The order of the levels of a power plus a logarithm

In the continuum in three dimensions, H = −∇² + V(r) (ħ = 1, mass ½), with V(r) = √r + ln r. A level's label starts with its number of radial nodes plus one. In what order do the lowest levels come, and how short a proof does each step have?

Bounds are rounded outwards (lower ones down, upper ones up), and each staircase's heights away from the curve that it bounds, sometimes with an extra margin. Gaps between levels come from the printed numbers.

At a fixed energy ε, w = √r times the radial function obeys w″ = Qw in the variable ln r, with Q = (ℓ + ½)² + r²(V − ε). By Sturm's theorem its zeros count the sector's levels below ε, and raising Q can only remove zeros. So a staircase above Q can prove that one level is below ε, and a staircase below Q that the next is above. The table lists consecutive levels from a validated integration, with the running number of states, not counting spin. It then gives the uncertified kinetic energy, the gap to the next level, between the middles of their intervals and relative to the lower one's kinetic energy, a separating ε, and the fewest steps found for the two staircases, with at most 60 each and round radii.

level | E between | states | ⟨T⟩ | gap | ε | steps
1s | 2.3172 and 2.3173 | 1 | 0.802 | 123% | 3 | 5 + 3
1p | 3.3041 and 3.3042 | 4 | 0.890 | 47% | 3.5 | 10 + 12
2s | 3.7219 and 3.7220 | 5 | 0.938 | 28% | 3.9 | 18 + 11
1d | 3.9817 and 3.9818 | 10 | 0.959 | 32% | 4.1 | 12 + 11
2p | 4.2892 and 4.2893 | 13 | 0.997 | 22% | 4.44 | 17 + 10
1f | 4.5101 and 4.5102 | 20 | 1.02 | 8.5% | – | none found
3s | 4.5972 and 4.5973 | 21 | 1.03 | 16% | 4.68 | 50 + 22
2d | 4.758 and 4.759 | 26 | 1.05 | 18% | 4.89 | 16 + 10
1g | 4.949 and 4.950 | 35 | 1.07 | – | – | –

Two of these pairs of staircases are written out below. On a step of height ±k², let a be k times its length in ln r. Then y = w′/w becomes k(y + k tanh a)/(k + y tanh a) for +k², and k(y − k tan a)/(k + y tan a) for −k². A finite first step starts w at y = k, and the last step adds a zero if it's entered with y < −k. A wall is an infinitely high step, which starts w at zero or ends the count. Each row gives the radius where a step ends, its height (proved in interval arithmetic), a, the new y and the zeros so far. The proof itself uses unrounded a and y.

For 1p < 3.5, Q = 2.25 − 3.5r² + r^(5/2) + r² ln r, and a staircase above Q must give at least one zero:
r | height | a | y | zeros
0.75 | 2.26 | – | 1.503 | 0
1.1 | 0.61 | 0.2991 | 1.110 | 0
1.4 | −0.6 | 0.1868 | 0.7580 | 0
1.7 | −1.63 | 0.2479 | 0.3781 | 0
2 | −2.56 | 0.2600 | −0.04477 | 0
3.2 | −3.32 | 0.8564 | −2.208 | 0
3.8 | −0.86 | 0.1594 | −3.819 | 0
4.6 | 5.87 | 0.4629 | −8.707 | 0
6.6 | 43.9 | 2.392 | 7.496 | 1
∞ | wall | – | – | 1

For 2s > 3.5, Q = 0.25 − 3.5r² + r^(5/2) + r² ln r, and a staircase below Q must give at most one zero:
r | height | a | y | zeros
0.13 | 0.16 | – | 0.4000 | 0
0.25 | −0.03 | 0.1133 | 0.3012 | 0
0.38 | −0.31 | 0.2331 | 0.1497 | 0
0.51 | −0.65 | 0.2372 | −0.04324 | 0
0.64 | −1.04 | 0.2316 | −0.2866 | 0
0.8 | −1.57 | 0.2796 | −0.6917 | 0
0.99 | −2.22 | 0.3175 | −1.394 | 0
1.3 | −3.3 | 0.4949 | −4.053 | 0
3.7 | −6.06 | 2.575 | −1.214 | 1
4.4 | −3.43 | 0.3209 | −2.340 | 1
5.3 | 1.78 | 0.2483 | −3.515 | 1
∞ | 13.44 | – | k ≈ 3.666 | 1

For 1d < 4.1, Q = 6.25 − 4.1r² + r^(5/2) + r² ln r, and a staircase above Q must give at least one zero:
r | height | a | y | zeros
1.2 | 6.26 | – | 2.502 | 0
1.65 | 2.19 | 0.4713 | 1.809 | 0
2 | −0.05 | 0.04302 | 1.335 | 0
2.3 | −1.72 | 0.1833 | 0.9182 | 0
2.6 | −3.01 | 0.2127 | 0.4877 | 0
3 | −4.1 | 0.2898 | −0.1082 | 0
4 | −5.16 | 0.6535 | −1.918 | 0
4.6 | −2.83 | 0.2351 | −3.192 | 0
5.2 | 1.63 | 0.1565 | −4.893 | 0
6.1 | 12.88 | 0.5729 | −10.31 | 0
8.3 | 68.07 | 2.541 | 9.227 | 1
∞ | wall | – | – | 1

For 2p > 4.1, Q = 2.25 − 4.1r² + r^(5/2) + r² ln r, and a staircase below Q must give at most one zero:
r | height | a | y | zeros
0.61 | 0.83 | – | 0.9110 | 0
0.9 | −0.39 | 0.2429 | 0.5555 | 0
1.15 | −1.57 | 0.3071 | 0.1386 | 0
1.4 | −2.81 | 0.3297 | −0.4231 | 0
1.7 | −4.3 | 0.4026 | −1.431 | 0
2.1 | −6.17 | 0.5249 | −4.304 | 0
4.7 | −9.72 | 2.512 | −1.013 | 1
5.5 | −6.25 | 0.3930 | −2.462 | 1
6.5 | 0.73 | 0.1427 | −3.959 | 1
11.5 | 15.82 | 2.269 | −2.530 | 1
∞ | 231.5 | – | k ≈ 15.22 | 1